C–H stretches of methyl isocyanate with 3 quanta

In methyl isocyanate (SMILES CN=C=O), take 3 C–H bonds that share their C atom, and no other motion. With Δrᵢ a bond's extension and Morse parameters a = (1.95, 1.96, 1.96) Å⁻¹, let xᵢ = aᵢΔrᵢ ∈ ℝ, pᵢ = −i∂/∂xᵢ and yᵢ = 1 − exp(−xᵢ). Masses, angles and B3LYP/def2-SVP force constants, rounded, give in cm⁻¹

H = 68.9p₁² + 69.7(p₂² + p₃²) − 3.3(p₁p₂ + p₁p₃) − 3.39p₂p₃ + 35200y₁² + 34000(y₂² + y₃²) + 500(y₁y₂ + y₁y₃) + 460y₂y₃.

With eigenvalues E₀ ≤ E₁ ≤ … counted by multiplicity, enclose the cluster E₁₀ to E₁₉, in which the bonds share 3 quanta. All claims are about this model, not about experiment.

Bounds, including derived ones and the highest Ritz value, are rounded outwards (lower ones down, upper ones up), and the fraction paid for each cross term is rounded up. Percentages come from the printed numbers.

Uncoupled, the Morse levels are 3114.662(v + ½) − 68.9(v + ½)² for bond 1 and 3078.831(v + ½) − 69.7(v + ½)² for bonds 2, 3. In products of those states the cluster's diagonal energies are 13105.0 for |300⟩; 13345.2 for |210⟩, |201⟩; 13306.1 for |120⟩, |102⟩; 13446.4 for |111⟩; 12987.8 for |030⟩, |003⟩; 13268.5 for |021⟩, |012⟩. Moving one quantum gives elements such as ⟨300|H|210⟩ = −38.5, ⟨210|H|201⟩ = −25.2, ⟨210|H|120⟩ = −44.5, ⟨210|H|111⟩ = −32.7 and ⟨120|H|111⟩ = −34.3; for harmonic bonds 1 and 2 with a single quantum it would be −1.65·22.34 + 250/22.34 = −25.7, where 22.34 is the geometric mean of √(35200/68.9) and √(34000/69.7). The eigenvalues of this block are the usual local-mode estimate, and are not bounds.

To count levels, pay for each cross term out of its two squares (2|ab| ≤ a² + b²). That leaves (0.952, 0.951, 0.951) of the pᵢ² terms and (0.984, 0.985, 0.985) of the yᵢ² terms, so H is at least a sum of Morse oscillators with levels 3014.581(v + ½) − 65.5928(v + ½)² for bond 1 and 2979.849(v + ½) − 66.2847(v + ½)² for bonds 2, 3. It gives E₁₀ ≥ 12581.7, which is 389 too low. But it has just 20 states with at most 3 quanta, and the lowest of the others, |004⟩, proves E₂₀ ≥ 15031.2.

That is 1555 above the highest Ritz value in those 20 products, 13476.02, so Temple's inequality, with that Ritz vector's variance, gives E₁₉ ≥ 13465.15. For the other levels it would divide by spacings inside the cluster. Lehmann's method needs only the outer gap: if (H − λ)(H − 15031.2) is negative on a j-dimensional space, then E_(20−j) > λ. The table gives the distance between Lehmann's and Ritz's bounds before rounding (but with their floating-point margins), for three levels and for the widest in the cluster, which is also given relative to the cluster's spread of 502.

quanta in the basis | functions | E₀ | E₁₀ | E₁₉ | widest | widest/spread | time
≤ 3 | 20 | 0.0051 | 10 | 11 | 19 | 3.8% | 60 ms
≤ 5 | 56 | 6.8×10⁻⁵ | 1.7 | 1.6 | 3.0 | 0.60% | 100 ms
≤ 7 | 120 | 2.4×10⁻⁶ | 0.039 | 0.036 | 0.047 | 0.0094% | 200 ms
≤ 9 | 220 | 8.5×10⁻⁷ | 0.0017 | 0.0011 | 0.0018 | 0.00036% | 800 ms

The best enclosures are 4583.71929 ≤ E₀ ≤ 4583.71930 and the following. The last column is the Ritz state's weight on products with all quanta in one bond, uncertified.

level | enclosure | block's eigenvalue | which is | weight
E₁₀ | [12970.6397, 12970.6415] | 12974.21 | too high | 0.94
E₁₁ | [12974.7411, 12974.7429] | 12978.19 | too high | 0.97
E₁₂ | [13086.9882, 13086.9900] | 13090.64 | too high | 0.93
E₁₃ | [13203.6325, 13203.6344] | 13208.05 | too high | 0.07
E₁₄ | [13267.7978, 13267.7993] | 13271.68 | too high | 0.04
E₁₅ | [13277.9294, 13277.9310] | 13281.57 | too high | 0.03
E₁₆ | [13323.0303, 13323.0315] | 13325.48 | too high | 0.01
E₁₇ | [13363.1642, 13363.1656] | 13365.65 | too high | 0.03
E₁₈ | [13393.3343, 13393.3354] | 13395.56 | too high | 0.0008
E₁₉ | [13473.0508, 13473.0520] | 13475.62 | too high | 0.002

The same calculation encloses the lower clusters. The lowest 3 levels of a cluster span [93.342, 93.343] with 1 quantum, [85.967, 85.968] with 2 and [116.34, 116.36] with 3.

Gaps and ratios use the printed bounds unless stated. Intermediate decimals and uncertified values are each rounded from full precision.